Concavity in a coupling for two electrons on a strip of three triangles

The bonds ⟨ij⟩ are 1–2, 1–3, 2–3, 2–4, 3–4, 3–5, 4–5. An up and a down electron hop with amplitude −t, and have energy U on the same site and V on bonded sites. Bound the lowest eigenvalue E(U) over the whole range given, and at its midpoint the ground-state mean O of dH/dU, which is the projector on sharing a site.
  (a) t = 2 on 2–3, 3–4 and 3 elsewhere; V = −2; −11 ≤ U ≤ −5
  (b) t = 2; V = −1; −5 ≤ U ≤ 1
  (c) t = 3; V = −1; −10 ≤ U ≤ −6

Bounds are rounded outwards (lower ones down, upper ones up). Percentages come from the rounded numbers as printed.

(a) Let ψ depend on the particles' sites, in the order named. No off-diagonal element is positive, so by Perron–Frobenius some ground state is nonnegative and has every symmetry. Up to the site permutation (1 5)(2 4), and exchanging the electrons, the amplitudes (with their weights) are ψ₁ on [1,1] (2), ψ₂ on [1,2] (4), ψ₃ on [1,3] (4), ψ₄ on [1,4] (4), ψ₅ on [1,5] (2), ψ₆ on [2,2] (2), ψ₇ on [2,3] (4), ψ₈ on [2,4] (2), ψ₉ on [3,3] (1). The weight w counts the configurations that share an amplitude. H is symmetric for the squared norm Σ wψ², and ⟨H⟩ = Σ wψ(Hψ)/Σ wψ². On the amplitudes, H acts as
  (Hψ)₁ = Uψ₁ − 6ψ₂ − 6ψ₃
  (Hψ)₂ = −3ψ₁ − 2ψ₂ − 2ψ₃ − 3ψ₄ − 3ψ₆ − 3ψ₇
  (Hψ)₃ = −3ψ₁ − 2ψ₂ − 2ψ₃ − 2ψ₄ − 3ψ₅ − 3ψ₇ − 3ψ₉
  (Hψ)₄ = −3ψ₂ − 2ψ₃ − 3ψ₅ − 3ψ₇ − 3ψ₈
  (Hψ)₅ = −6ψ₃ − 6ψ₄
  (Hψ)₆ = −6ψ₂ + Uψ₆ − 4ψ₇ − 6ψ₈
  (Hψ)₇ = −3ψ₂ − 3ψ₃ − 3ψ₄ − 2ψ₆ − 5ψ₇ − 2ψ₈ − 2ψ₉
  (Hψ)₈ = −6ψ₄ − 6ψ₆ − 4ψ₇ − 2ψ₈
  (Hψ)₉ = −12ψ₃ − 8ψ₇ + Uψ₉

For any positive ψ, the lowest level is a weighted average of the entry-by-entry ratios Hψ/ψ, as the overlap of ψ with that nonnegative ground state shows. So the least ratio is a lower bound (Barta). Barta's bound at the two ends:
  at U = −11, ψ = (28, 20, 23, 14, 11, 39, 26, 23, 52) gives Hψ = (−566, −407, −465, −286, −222, −791, −529, −468, −1056) and E ≥ −143/7 ≥ −20.43
  at U = −5, ψ = (31, 32, 36, 26, 21, 45, 43, 37, 59) gives Hψ = (−563, −571, −650, −471, −372, −811, −779, −672, −1071) and E ≥ −672/37 ≥ −18.17
A minimum of linear functions is concave, so in between E lies above the chord through these bounds: E ≥ −16.294 + 0.376U, with its left end kept and its slope rounded down.

The trial state (8, 7, 8, 5, 4, 11, 9, 8, 15) gives
  E ≤ [−1440 − 3612 − 4736 − 2000 − 624 − 2772 − 6228 − 2368 − 2520 + (128 + 242 + 225)U]/(128 + 196 + 256 + 100 + 32 + 242 + 324 + 128 + 225) = (−26300 + 595U)/1631,
so −19.302 ≤ E(−8) ≤ −19.04. The midpoint's ground state is a trial state at both ends, so E(midpoint ± s) ≤ E(midpoint) ± sO. Thus (−18.17 + 19.04)/3 ≤ O ≤ (−19.04 + 20.43)/3, or 0.290 ≤ O ≤ 0.464. Numerically (uncertified) E(−8) ≈ −19.053 and O ≈ 0.371, so the range is 47% of |O|.

(b) Now
  (Hψ)₁ = Uψ₁ − 4ψ₂ − 4ψ₃
  (Hψ)₂ = −2ψ₁ − ψ₂ − 2ψ₃ − 2ψ₄ − 2ψ₆ − 2ψ₇
  (Hψ)₃ = −2ψ₁ − 2ψ₂ − ψ₃ − 2ψ₄ − 2ψ₅ − 2ψ₇ − 2ψ₉
  (Hψ)₄ = −2ψ₂ − 2ψ₃ − 2ψ₅ − 2ψ₇ − 2ψ₈
  (Hψ)₅ = −4ψ₃ − 4ψ₄
  (Hψ)₆ = −4ψ₂ + Uψ₆ − 4ψ₇ − 4ψ₈
  (Hψ)₇ = −2ψ₂ − 2ψ₃ − 2ψ₄ − 2ψ₆ − 3ψ₇ − 2ψ₈ − 2ψ₉
  (Hψ)₈ = −4ψ₄ − 4ψ₆ − 4ψ₇ − ψ₈
  (Hψ)₉ = −8ψ₃ − 8ψ₇ + Uψ₉

Barta's bound at the two ends:
  at U = −5, ψ = (22, 22, 26, 19, 13, 39, 35, 29, 55) gives Hψ = (−302, −304, −358, −250, −180, −539, −485, −401, −763) and E ≥ −763/55 ≥ −13.88
  at U = 1, ψ = (24, 36, 42, 34, 25, 43, 57, 48, 60) gives Hψ = (−288, −436, −514, −416, −304, −521, −697, −584, −732) and E ≥ −257/21 ≥ −12.24
The chord gives E ≥ −12.515 + 0.273U, with its left end kept and its slope rounded down.

The trial state (5, 7, 8, 6, 4, 10, 11, 9, 14) gives
  E ≤ [−600 − 2436 − 3264 − 1872 − 448 − 2160 − 6204 − 2106 − 2128 + (50 + 200 + 196)U]/(50 + 196 + 256 + 144 + 32 + 200 + 484 + 162 + 196) = (−21218 + 446U)/1720,
so −13.061 ≤ E(−2) ≤ −12.85. The ends then give (−12.24 + 12.85)/3 ≤ O ≤ (−12.85 + 13.88)/3, or 0.203 ≤ O ≤ 0.344. Numerically E(−2) ≈ −12.862 and O ≈ 0.261, so the range is 54% of |O|.

(c) Now
  (Hψ)₁ = Uψ₁ − 6ψ₂ − 6ψ₃
  (Hψ)₂ = −3ψ₁ − ψ₂ − 3ψ₃ − 3ψ₄ − 3ψ₆ − 3ψ₇
  (Hψ)₃ = −3ψ₁ − 3ψ₂ − ψ₃ − 3ψ₄ − 3ψ₅ − 3ψ₇ − 3ψ₉
  (Hψ)₄ = −3ψ₂ − 3ψ₃ − 3ψ₅ − 3ψ₇ − 3ψ₈
  (Hψ)₅ = −6ψ₃ − 6ψ₄
  (Hψ)₆ = −6ψ₂ + Uψ₆ − 6ψ₇ − 6ψ₈
  (Hψ)₇ = −3ψ₂ − 3ψ₃ − 3ψ₄ − 3ψ₆ − 4ψ₇ − 3ψ₈ − 3ψ₉
  (Hψ)₈ = −6ψ₄ − 6ψ₆ − 6ψ₇ − ψ₈
  (Hψ)₉ = −12ψ₃ − 12ψ₇ + Uψ₉

Barta's bound at the two ends:
  at U = −10, ψ = (21, 18, 21, 14, 10, 36, 28, 23, 51) gives Hψ = (−444, −378, −447, −300, −210, −774, −601, −491, −1098) and E ≥ −366/17 ≥ −21.53
  at U = −6, ψ = (21, 22, 26, 19, 14, 37, 35, 29, 53) gives Hψ = (−414, −436, −518, −378, −270, −738, −698, −575, −1050) and E ≥ −738/37 ≥ −19.95
The chord gives E ≥ −17.58 + 0.395U.

The trial state (5, 5, 6, 4, 3, 9, 8, 6, 13) gives
  E ≤ [−660 − 2020 − 2880 − 1344 − 360 − 2052 − 5152 − 1584 − 2184 + (50 + 162 + 169)U]/(50 + 100 + 144 + 64 + 18 + 162 + 256 + 72 + 169) = (−18236 + 381U)/1035,
so −20.740 ≤ E(−8) ≤ −20.56. The ends then give (−19.95 + 20.56)/2 ≤ O ≤ (−20.56 + 21.53)/2, or 0.305 ≤ O ≤ 0.485. Numerically E(−8) ≈ −20.579 and O ≈ 0.377, so the range is 48% of |O|.